Six pairs in 12 uncorrelated levels, with a coupling of finite range in energy

A grain has 12 twofold levels at ε₁, …, ε₁₂ = 0, 0.8, 1.1, 1.5, 2.7, 2.8, 7.1, 7.7, 7.9, 7.9, 10.4, 11. With b_i† creating a pair in level i and n_i = b_i†b_i = 0 or 1, H = Σ 2ε_i n_i − Σ G_ij b_i†b_j, where G_ij = 1 for |i − j| ≤ 3 and 0 beyond. Bound the lowest energy E of 12 electrons that are all paired (924 states).

Bounds are rounded outwards (lower ones down, upper ones up). Gaps come from the printed numbers.

The best single filling of six levels gives E ≤ 17.8 − 6 = 11.8. Second-order perturbation theory lowers that by 1²/8.6 + 1²/8.8 + 1²/9.8 + 1²/10 + … (6 terms) ≈ 0.619, to 11.181, which the bounds below show to be over E. ⟨H⟩ is linear in the positive matrix P_ij = ⟨b_i†b_j⟩ of trace 6, and a single pair's energies are ≥ −3.01, 0.18, 1.57, 2.53, …, so E ≥ 6·(−3.01) = −18.06. Yang's cap of 6·7/12 = 7/2 on P's eigenvalues gives E ≥ (7/2)·(−3.01) + (5/2)·0.18 ≥ −10.09.

Projected BCS gives E ≤ 10.911 and diagonalization gives E ≤ 10.843, a gain of 0.957 on the single filling, and gaps are shares of that. Minimizing ⟨H⟩ under more and more conditions that every state obeys (⪰ 0 marks a Gram matrix) gives lower bounds:
(1) P ⪰ 0, ⟨n_i⟩ ≤ 1 and Σ⟨n_i⟩ = 6 (78 moments, 30 ms): E ≥ −13.489, gap 2543%. This optimum has |P(1,2)| = 1.00, above √((1 − ⟨n₁⟩)(1 − ⟨n₂⟩)) = √((1 − 1.00)(1 − 1.00)), which (2) forbids.
(2) Holes, ⟨b_i b_j†⟩ ⪰ 0 (78 moments, 30 ms): E ≥ 10.689, gap 16%.
(3) Positive density matrices for all 66 sets of two levels (144 moments, 0.2 s): E ≥ 10.689, no gain to these digits.
(4) ⟨n_i n_j⟩ ⪰ 0 and Σ_j ⟨n_i n_j⟩ = 6⟨n_i⟩ (144 moments, 0.1 s): E ≥ 10.747, gap 10%. This optimum violates (5), with the eigenvalue −0.0060 at k = 9.
(5) The 24 matrices ⟨m b_i†b_j + (1 − m) b_j b_i†⟩ ⪰ 0, with m = n_k or 1 − n_k and i, j ≠ k (144 moments, 0.3 s): E ≥ 10.768, gap 7.8%.
(6) Both halves of (5) separately, with Σ_(k≠i,j) ⟨n_k b_i†b_j⟩ = 5 P_ij for i ≠ j (804 moments, 0.8 s): E ≥ 10.789, gap 5.6%.
At (5), dropping (2) gives 10.763, (3) gives 10.689 and (4) gives 10.727.

Some of the moments at some of these optima (uncertified), beside the trial states':
optimum | (1) | (2) | (4) | (6) | projected BCS | diagonalization
⟨n₁⟩ | 1.00 | 1.00 | 1.00 | 1.00 | 1.00 | 1.00
⟨n₃⟩ | 1.00 | 0.99 | 0.99 | 0.99 | 1.00 | 1.00
⟨n₄⟩ | 1.00 | 0.96 | 0.97 | 0.97 | 0.98 | 0.98
⟨n₅⟩ | 1.00 | 0.91 | 0.93 | 0.94 | 0.94 | 0.94
⟨n₆⟩ | 0.89 | 0.88 | 0.91 | 0.92 | 0.92 | 0.92
⟨n₇⟩ | 0.07 | 0.13 | 0.09 | 0.09 | 0.08 | 0.08
⟨n₈⟩ | 0.03 | 0.08 | 0.06 | 0.05 | 0.05 | 0.05
⟨n₉⟩ | 0.01 | 0.04 | 0.03 | 0.03 | 0.02 | 0.03
⟨n₁₀⟩ | 0.002 | 0.02 | 0.01 | 0.01 | 0.01 | 0.01
⟨n₁₂⟩ | 0.00 | 0.0008 | 0.0005 | 0.0005 | 0.0003 | 0.0004
P(6,1) | 0.94 | 0.01 | 0.01 | 0.01 | 0.01 | 0.01
P(6,5) | 0.94 | 0.10 | 0.07 | 0.07 | 0.06 | 0.06
P(6,7) | 0.25 | 0.23 | 0.16 | 0.17 | 0.18 | 0.17
P(6,8) | 0.16 | 0.20 | 0.17 | 0.16 | 0.15 | 0.15
P(6,12) | 0.01 | 0.02 | 0.02 | 0.02 | 0.01 | 0.01
P's top eigenvalue | 6.00 | 1.35 | 1.22 | 1.21 | 1.19 | 1.18

So E is 10.789 to 10.843, with the lower bound from step (6), whose own certificate isn't printed. Other sectors are bounded by separate runs of step (6) and of the trial states. With levels 6 and 7 blocked by single electrons (energy 2.8 + 7.1) and five pairs in the rest, the total is 16.994 to 16.995. Breaking that pair changes the energy by 6.151 to 6.206, against 4.3 without interaction. With levels 5 and 7 blocked by single electrons (energy 2.7 + 7.1) and five pairs in the rest, the total is 16.967 to 16.968. Breaking that pair changes the energy by 6.124 to 6.179, against 4.4 without interaction.